The order of the low levels of BH₂⁵⁺ (line with spacings R and 2R, R = 1 bohr)

Two electrons move in the continuum around fixed nuclei: H(1), H(2) and B lie on a line in that order, with spacings R and 2R, where R = 1. In atomic units Ĥ = h₁ + h₂ + 1/r₁₂, with h = −∇²/2 − 1/r_H(1) − 1/r_H(2) − 5/r_B. Energies omit the nuclear repulsion, 1/1 + 5/2 + 5/3 ≈ 5.167. The point group is C∞v, of whose rotations about the z axis only multiples of 45° are used to sort the states. Levels are numbered 1¹Σ⁺, 2¹Σ⁺, … in each sector. How much of their order can be proved?

Bounds are rounded outwards (lower ones down, upper ones up). Gaps come from the printed numbers.

The states of h below −1.56 are counted by the eigenvalues above 1 of its Birman–Schwinger kernel. Expanding that in 1518 Sturmians, with a bound on the rest, shows that eigenvalue number 19 is at most 0.96, so there are only 18: 8×σ + 4×π + δ. Gaussian orbitals |i⟩ approximate those, and 3×π + 7×σ + δ more allow for correlation. Bounds on their residuals prove h ≥ Σ eᵢ|i⟩⟨i| − 1.56(1 − P), where P projects on all 33. These are the main ones used below, with their radius about the centre of charge, their mean inverse distance from each kind of centre (which shows where they sit) and their e:

orbital | √⟨r²⟩ | ⟨1/r_H(1)⟩ | ⟨1/r_H(2)⟩ | ⟨1/r_B⟩ | e
1σ | 0.791 | 0.33 | 0.50 | 5.00 | −13.336
2σ | 1.06 | 0.50 | 0.89 | 1.09 | −4.314
1π | 1.26 | 0.33 | 0.49 | 1.26 | −3.933
3σ | 1.64 | 0.28 | 0.38 | 1.28 | −3.783
4σ | 1.8 | 1.05 | 1.26 | 0.66 | −3.285
2π | 1.9 | 0.49 | 0.65 | 0.58 | −2.377
5σ | 2.3 | 0.56 | 0.63 | 0.53 | −2.186

Without repulsion a configuration has its bare energy, the sum of its e. A state with an electron outside P is only known to lie above −13.336 − 1.56 = −14.896, a ceiling on every bound from these orbitals. Bazley's projection restores part of the repulsion: by Cauchy–Schwarz, 1/r₁₂ is at least the operator that is (Q r₁₂ Q)⁻¹ on a set Q of configurations and 0 elsewhere, so that replacement lowers every level. Here Q holds all 1089 products, and the true Ĥ in the same space gives upper bounds (29 s). Each gap is relative to the level's distance below the one-electron ion at −13.334.

level | leading configuration (uncertified) | its bare energy | lower | upper | gap
1¹Σ⁺ | (1σ)² 98% | −13.336 − 13.336 = −26.672 | −23.894 | −23.690 | 2.0%
1³Σ⁺ | 1σ 2σ 90% | −13.336 − 4.314 = −17.650 | −16.820 | −16.812 | 0.23%
2¹Σ⁺ | 1σ 2σ 84% | −13.336 − 4.314 = −17.650 | −16.763 | −16.746 | 0.50%
1³Π | 1σ 1π 96% | −13.336 − 3.933 = −17.269 | −16.220 | −16.206 | 0.49%
2³Σ⁺ | 1σ 3σ 84% | −13.336 − 3.783 = −17.119 | −16.164 | −16.153 | 0.39%
1¹Π | 1σ 1π 93% | −13.336 − 3.933 = −17.269 | −16.136 | −16.107 | 1.0%
3¹Σ⁺ | 1σ 3σ 76% | −13.336 − 3.783 = −17.119 | −16.047 | −16.012 | 1.3%
3³Σ⁺ | 1σ 4σ 75% | −13.336 − 3.285 = −16.621 | −15.995 | −15.984 | 0.42%
4¹Σ⁺ | 1σ 4σ 64% | −13.336 − 3.285 = −16.621 | −15.937 | −15.913 | 0.93%
2³Π | 1σ 2π 94% | −13.336 − 2.377 = −15.713 | −15.192 | −15.166 | 1.4%
2¹Π | 1σ 2π 91% | −13.336 − 2.377 = −15.713 | −15.179 | −15.149 | 1.7%
4³Σ⁺ | 1σ 5σ 93% | −13.336 − 2.186 = −15.522 | −15.046 | −15.018 | 1.7%
5¹Σ⁺ | 1σ 5σ 92% | −13.336 − 2.186 = −15.522 | −15.042 | −15.011 | 1.8%

The same calculation puts every other level at −14.896 or above, so exactly 5·1 + 2·2 + 4·3 + 2·6 = 33 states lie lower, counting each level's spin and spatial degeneracy. The proved order is 1¹Σ⁺ < 1³Σ⁺ < 2¹Σ⁺ < 1³Π < 2³Σ⁺ < 1¹Π < 3¹Σ⁺ < 3³Σ⁺ < 4¹Σ⁺ < {2³Π, 2¹Π} < {4³Σ⁺, 5¹Σ⁺}, with overlapping enclosures in braces. Repulsion puts 2³Σ⁺ below 1¹Π, although 1σ 3σ starts 0.150 above 1σ 1π.

Separate Temple–Lehmann bounds with correlated Gaussians narrow 1¹Σ⁺ to [−23.69899284, −23.69898537], 1³Σ⁺ to [−16.813942, −16.813446] and 1³Π to [−16.20961, −16.20812].

Where one configuration makes up at least half of both a triplet and a singlet of the same symmetry, the best of these enclosures test Hund's rule. The means are those of the pure configuration in each spin:

configuration | levels | ⟨r₁₂⟩ | ⟨1/r₁₂⟩ | singlet − triplet | lower level
1σ 2σ | 1³Σ⁺, 2¹Σ⁺ | 1.31, 1.28 | 0.940, 1.09 | [0.050446, 0.067942] | triplet
1σ 1π | 1³Π, 1¹Π | 1.07, 1.01 | 1.13, 1.31 | [0.07212, 0.10261] | triplet
1σ 3σ | 2³Σ⁺, 3¹Σ⁺ | 1.16, 1.12 | 1.04, 1.24 | [0.106, 0.152] | triplet
1σ 4σ | 3³Σ⁺, 4¹Σ⁺ | 2.21, 2.20 | 0.590, 0.653 | [0.047, 0.082] | triplet
1σ 2π | 2³Π, 2¹Π | 2.15, 2.14 | 0.564, 0.584 | [−0.013, 0.043] | undecided
1σ 5σ | 4³Σ⁺, 5¹Σ⁺ | 2.38, 2.38 | 0.523, 0.530 | [−0.024, 0.035] | undecided